Two-sided Dirac bounds for a muon bound to a uniformly charged Cr nucleus

In the continuum in three dimensions (ħ = c = 1, unit mass), the radial Dirac equations are G′ + κG/r = (1 + E − V)F and F′ − κF/r = (1 − E + V)G, with V = −0.175(3 − r²/5.76)/4.8 for r < 2.4 and −0.175/r beyond. This models a fixed nucleus with Z = 24, with rounded parameters and no other forces, and mc² is taken as 105.7 MeV. Bound the lowest level above −1 for κ = 2 (3d3/2) and κ = −4 (4f7/2). Errors are relative to the binding energy 1 − E.

Bounds are rounded outwards (lower ones down, upper ones up). Errors come from the printed numbers; those marked "under" are worst cases, rounded up.

Eliminating F shows that Q = ∫[(G′ + κG/r)²/(1 + E − V) + (1 − E + V)G²] dr vanishes on an eigenfunction. Its denominator is positive for E > −1, as V ≤ 0. Completing the square with any guess y(r) for −F/G gives Q ≥ ∫(1 + y²)(L − E)G² dr, where L = V + (1 − y² + y′ − 2κy/r)/(1 + y²). So E ≥ inf L. Since Q falls as E rises, any G with Q < 0 at a trial energy under 1 puts a level below it (Talman's minimax). Averages are taken in G². From a simple start, and with coefficients from convex optimization, each step adds the term that does best and can be rounded and proved in interval arithmetic, with near ties going to the shorter formula. A few of the others, picked by rank, are compared with it, using unrounded and uncertified optima. The tables give L at a few radii, the lower bound's error, and the time to round and prove it. Errors are measured from the middle of a validated node count's interval.

Take κ = 2 (3d3/2).
1. With y = −2.37/r + 0.0275, y′ − 4y/r = 11.85/r² − 0.11/r and L ≥ 0.998247, tightest at r ≈ 50.
2. Adding r/(4 + r²) removes 99% of the error. That gain would be 98% as large with r/(2 + r) and 48% with r/(50 + r). With y = −1.5/r + 0.02915 − 0.99307r/(4 + r²), y′ − 4y/r = 7.5/r² − 0.1166/r + 0.99307(12 + 5r²)/(4 + r²)² and L ≥ 0.99829358, tightest at r ≈ 21 and 56.
3. Adding 1/(2 + r) removes 99% of the error. That gain would be 97% as large with r/√(100 + r²) and 54% with r e^(−0.01r). With y = −2.25/r + 0.0292165 − 0.1129r/(4 + r²) − 0.137971/(2 + r), y′ − 4y/r = 11.25/r² − 0.116866/r + 0.1129(12 + 5r²)/(4 + r²)² + 0.137971(8 + 5r)/(r(2 + r)²) and L ≥ 0.9982942449, tightest at r ≈ 51.
A node count gives 0.9982942514 < E < 0.9982942515.
step | L(20) | L(37) | L(57) | L(83) | L(100) | error | time
1 | 0.998751 | 0.998277 | 0.998251 | 0.998284 | 0.998306 | 2.8% | 0.1 s
2 | 0.99829369 | 0.99829402 | 0.99829359 | 0.99829407 | 0.99829458 | 0.039% | 0.4 s
3 | 0.9982942537 | 0.9982942477 | 0.9982942453 | 0.9982942482 | 0.9982942498 | 0.00038% | 0.5 s
G = r³ e^(−0.059r) has ⟨V⟩ ≈ −0.00344166657 and ⟨(5/r − 0.059)²/(1.99829435 − V)⟩ ≈ 0.00173601211, whose sum is below −0.00170565, so E ≤ 0.99829435 (0.0058%). G = r^2.96 e^(−0.0578r) has ⟨V⟩ ≈ −0.00341722962 and ⟨(4.96/r − 0.0578)²/(1.99829428 − V)⟩ ≈ 0.00171150737, whose sum is below −0.00170572, so E ≤ 0.99829428 (0.0017%). The Schrödinger equation gives about 0.99829861, rest mass included, which these bounds exclude even without the node count.

Take κ = −4 (4f7/2). As V ≥ −0.175/r, E ≥ √(1 − (0.175/4)²) ≥ 0.9990425103567 (under 7×10⁻⁷%).
1. With y = 0.0218855 − 0.000000023r/(5 + r), y′ + 8y/r = 0.175084/r − 0.000000023(45 + 8r)/(5 + r)² and L ≥ 0.999042510341, tightest at r ≈ 110.
A node count gives 0.99904251035 < E < 0.99904251036.
step | L(40) | L(68) | L(99) | L(140) | L(200) | error | time
1 | 0.999042510524 | 0.999042510366 | 0.999042510342 | 0.999042510344 | 0.999042510354 | under 2×10⁻⁶% | 0.1 s
G = r⁴ e^(−0.044r) has ⟨V⟩ ≈ −0.00192500000 and ⟨0.044²/(1.999042533 − V)⟩ ≈ 0.00096753207, whose sum is below −0.000957467, so E ≤ 0.999042533 (0.0024%). G = r^3.99 e^(−0.0437r) has ⟨V⟩ ≈ −0.0019166666667 and ⟨(0.01/r + 0.0437)²/(1.999042511 − V)⟩ ≈ 0.0009591775041, whose sum is below −0.000957489, so E ≤ 0.999042511 (0.000067%).

Without the node counts, the best bounds above put E(−4) − E(2) between 0.0790879 and 0.0790918 MeV.